Temple and Lehmann bounds for the tanh-regularized Coulomb potential in two dimensions, |m| = 1

In the continuum in two dimensions, H = −½∇² + V(r) in atomic units, with V(r) = −tanh(0.5r)/r. Bound the lowest level E with |m| = 1, using N-term polynomials in r times r^(3/2) e^(−0.4r) or in r² times r^(3/2) e^(−0.05r²) as reduced radial functions. Errors are relative to the binding energy.

Bounds are rounded outwards (lower ones down, upper ones up), and Temple's parameter ρ is rounded down. Errors and the gap come from the printed numbers.

Temple's bound, E ≥ ⟨H⟩ − σ²/(ρ − ⟨H⟩) with σ² = ⟨H²⟩ − ⟨H⟩², follows from (H − E)(H − ρ) ≥ 0. It needs a ρ above ⟨H⟩ and no higher than the rest of this sector's spectrum. Interval arithmetic shows V ≥ −0.00339 − 0.975/r. That Coulomb potential, a constant plus ½[−b/r] with b = 1.95, adds ½[−b²/(2n + 3)²] to that constant for n nodes. It therefore has its second level at −0.00339 + ½[−(1.95/5)²] ≈ −0.07944, so take ρ = −0.07944. For reference, node counting gives −0.15234690 < E < −0.15234689. The tables give the N-term Ritz upper bound, that state's variance and Temple bound, and Lehmann's lower bound. Brackets give errors from the middle of the node count's interval.

For u = r^(3/2) e^(−0.4r), Hu/u = 0.6/r − 0.08 − tanh(0.5r)/r. ⟨1/r⟩ = 4/15 ≈ 0.266667 and ⟨tanh(0.5r)/r⟩ ≈ 0.228904, so ⟨H⟩ ≈ −0.148904. The square is 0.36/r² − 0.096/r + 0.0064 − 1.2 tanh(0.5r)/r² + 0.16 tanh(0.5r)/r + tanh²(0.5r)/r², so ⟨H²⟩ ≈ 0.0384000 − 0.0256000 + 0.0064000 − 0.0912514 + 0.0366246 + 0.0609732 ≈ 0.025546 and σ² ≈ 0.003374. Temple subtracts 0.003374/0.06946 ≈ 0.04857.
With u normalized and ru added, the matrices of 1, H and H² are S ≈ [[1, 5], [5, 31.25]], H ≈ [[−0.148904, −0.732427], [−0.732427, −3.84243]] and G ≈ [[0.0255464, 0.101598], [0.101598, 0.558187]]. From the unrounded entries, Ritz's equation is λ² + 0.187425λ + 0.00571251 ≈ 0. Lehmann's bound, the best Temple bound in the span, is the root below ρ of det(G − ρH − λ(H − ρS)), here λ² − 0.397407λ − 0.0884902 ≈ 0.
N | Ritz | its σ² | its Temple bound | Lehmann
1 | −0.1489 (2.3%) | 0.00337 | −0.198 (30%) | −0.198 (30%)
2 | −0.1491 (2.1%) | 0.00423 | −0.210 (38%) | −0.1591 (4.4%)
3 | −0.1510 (0.88%) | 0.00147 | −0.172 (13%) | −0.1564 (2.7%)
4 | −0.15205 (0.19%) | 0.000242 | −0.1554 (2.0%) | −0.15325 (0.59%)
6 | −0.1523390 (0.0052%) | 0.0000464 | −0.15298 (0.42%) | −0.15268 (0.22%)
8 | −0.1523407 (0.0041%) | 0.0000426 | −0.15293 (0.38%) | −0.15251 (0.11%)
At N = 8 (1.7 s), the Ritz state's innermost 1% of probability carries 88% of σ², and its outermost 1% carries 1%. The node count's ρ = −0.0641 would take Lehmann's bound to −0.152393 (0.030%).

For u = r^(3/2) e^(−0.05r²), Hu/u = 0.2 − 0.005r² − tanh(0.5r)/r. ⟨r²⟩ = 20 and ⟨tanh(0.5r)/r⟩ ≈ 0.247712, so ⟨H⟩ ≈ −0.147712. The square is 0.04 − 0.002r² + 0.000025r⁴ − 0.4 tanh(0.5r)/r + 0.01r tanh(0.5r) + tanh²(0.5r)/r², so ⟨H²⟩ ≈ 0.040000 − 0.040000 + 0.015000 − 0.099085 + 0.040253 + 0.066971 ≈ 0.023139 and σ² ≈ 0.001320. Temple subtracts 0.001320/0.06827 ≈ 0.01933.
Adding r²u gives S ≈ [[1, 20], [20, 600]], H ≈ [[−0.147712, −3.02527], [−3.02527, −63.2139]] and G ≈ [[0.0231388, 0.483989], [0.483989, 11.0755]]. From the unrounded entries, Ritz's equation is λ² + 0.154152λ + 0.000925957 ≈ 0. Lehmann's is λ² + 0.109178λ − 0.00965296 ≈ 0.
N | Ritz | its σ² | its Temple bound | Lehmann
1 | −0.1477 (3.1%) | 0.00132 | −0.168 (10%) | −0.168 (10%)
2 | −0.1478 (3.0%) | 0.00135 | −0.168 (10%) | −0.167 (9.6%)
3 | −0.15190 (0.29%) | 0.000254 | −0.1555 (2.1%) | −0.1553 (1.9%)
4 | −0.15190 (0.29%) | 0.000256 | −0.1555 (2.1%) | −0.1548 (1.6%)
6 | −0.1522819 (0.043%) | 0.0000589 | −0.15310 (0.49%) | −0.15294 (0.39%)
8 | −0.152334 (0.0085%) | 0.00001575 | −0.15256 (0.14%) | −0.15252 (0.11%)
At N = 8 (1.6 s), the Ritz state's innermost 1% of probability carries 24% of σ², and its outermost 1% carries 12%.

With ρ = −0.07944, the tables give at best −0.15251 ≤ E ≤ −0.1523407, a gap of 0.11%.